The best order of 7 unequal ions in a quartic well

7 classical particles move on the x axis: 3 of kind A (charge q = 1, trap energy 0.25x⁴), 2 of kind B (charge q = 2, trap energy 0.5x⁴), 1 of kind C (charge q = 3, trap energy 0.75x⁴) and 1 of kind D (charge q = 6, trap energy 1.5x⁴). A pair at distance r adds qq′/r. Find the order in the ground state, and enclose its energy E₀.

Bounds, including the cost of other orders, are rounded outwards (lower ones down, upper ones up), and the closest rival's energy down and its slack up. Percentages come from the printed bounds.

In a fixed order each pair energy is convex in x′ − x, so it lies above its tangent at trial positions, a constant force qq′/r². The particles then decouple. With G the net force on one from the others, minimizing qx⁴/4 − Gx gives E ≥ E_trial − Σ [qx⁴/4 − Gx + ¾(G⁴/q)^(1/3)] for that whole order. Take ACBBADA at −2.148, −1.52, −0.8, −0.144, 0.412, 1.258, 2.114. For each later particle, a row gives the distance, the pair energy and the force on that particle.
A₁ | 0.628, 4.77707, 7.607 | 1.348, 1.48368, 1.101 | 2.004, 0.998, 0.498 | 2.56, 0.39063, 0.153 | 3.406, 1.7616, 0.517 | 4.262, 0.23463, 0.055
C₂ | 0.72, 8.33333, 11.574 | 1.376, 4.36047, 3.169 | 1.932, 1.5528, 0.804 | 2.778, 6.47948, 2.332 | 3.634, 0.82554, 0.227
B₃ | 0.656, 6.09756, 9.295 | 1.212, 1.65017, 1.362 | 2.058, 5.8309, 2.833 | 2.914, 0.68634, 0.236
B₄ | 0.556, 3.59712, 6.47 | 1.402, 8.5592, 6.105 | 2.258, 0.88574, 0.392
A₅ | 0.846, 7.0922, 8.383 | 1.702, 0.58754, 0.345
D₆ | 0.856, 7.00935, 8.188
particle | G | qx³ | slack
A₁ | −9.931 | −9.911 | 1.5×10⁻⁵
C₂ | −10.499 | −10.535 | 3.2×10⁻⁵
B₃ | −1.051 | −1.024 | 9.4×10⁻⁵
B₄ | −0.005 | −0.006 | 3.9×10⁻⁶
A₅ | 0.061 | 0.07 | 8.1×10⁻⁵
D₆ | 11.982 | 11.945 | 2.4×10⁻⁵
A₇ | 9.443 | 9.447 | 7.4×10⁻⁷
The rows' pair energies sum to 9.64561 + 21.55162 + 14.26497 + 13.04206 + 7.67974 + 7.00935, and the trap adds 18.28745. The minimum for ACBBADA is therefore in [91.4805, 91.4808].

trial for ACBBADA | lower | upper | gap/E₀
equal spacing 0.7 from −2.2, matched to the equilibrium | 74 | 93 | 21%
equilibrium rounded to 0.1 | 86.0 | 91.7 | 6.2%
equilibrium rounded to 0.01 | 91.37 | 91.49 | 0.13%
equilibrium rounded to 0.001 | 91.48050 | 91.48080 | 0.00033%

The closest rival, ABCBADA, taken at −2.17, −1.63, −0.92, −0.16, 0.4, 1.25, 2.11, has the unbalanced forces 0.226, −0.308, −0.1, −0.059, 0.026, 0.291, −0.027, so it can't go below its energy less its slack, 91.604 − 0.014 = 91.59. Certifying all 210 orders (up to reflection) at their equilibria, in interval arithmetic, took 0.4 s. The table has the lowest 14 and the highest two.
rank | order | spacings | E, at least
1 | ACBBADA | 0.63, 0.72, 0.66, 0.56, 0.85, 0.86 | 91.48077
2 | ABCBADA | 0.53, 0.71, 0.76, 0.56, 0.85, 0.86 | 91.602
3 | ACBABDA | 0.63, 0.72, 0.52, 0.54, 1.00, 0.86 | 91.606
4 | ADAABCB | 0.85, 0.83, 0.43, 0.53, 0.73, 0.72 | 91.652
5 | ADABACB | 0.85, 0.84, 0.55, 0.53, 0.60, 0.72 | 91.670
6 | ACABBDA | 0.63, 0.58, 0.52, 0.68, 1.01, 0.86 | 91.683
7 | ABCABDA | 0.53, 0.71, 0.62, 0.55, 1.01, 0.86 | 91.691
8 | AACBBDA | 0.41, 0.58, 0.74, 0.69, 1.02, 0.86 | 91.758
9 | ADAACBB | 0.86, 0.84, 0.43, 0.63, 0.72, 0.63 | 91.800
10 | ABBCADA | 0.53, 0.61, 0.75, 0.67, 0.87, 0.86 | 91.824
11 | ADBAACB | 0.85, 0.99, 0.53, 0.40, 0.59, 0.72 | 91.840
12 | ADAABBC | 0.85, 0.82, 0.42, 0.52, 0.63, 0.71 | 91.840
13 | ADABCAB | 0.86, 0.85, 0.56, 0.76, 0.58, 0.50 | 91.852
14 | ADABABC | 0.85, 0.84, 0.55, 0.52, 0.50, 0.71 | 91.895
209 | BAAADCB | 0.49, 0.38, 0.40, 0.83, 1.12, 0.74 | 94.11
210 | BAAADBC | 0.49, 0.37, 0.39, 0.83, 1.00, 0.74 | 94.15
The first equilibrium's energy is at most 91.48078. So 91.48077 ≤ E₀ ≤ 91.48078, and the ground state is ACBBADA. Any inequivalent order costs at least 0.12 more, about 0.13% of E₀.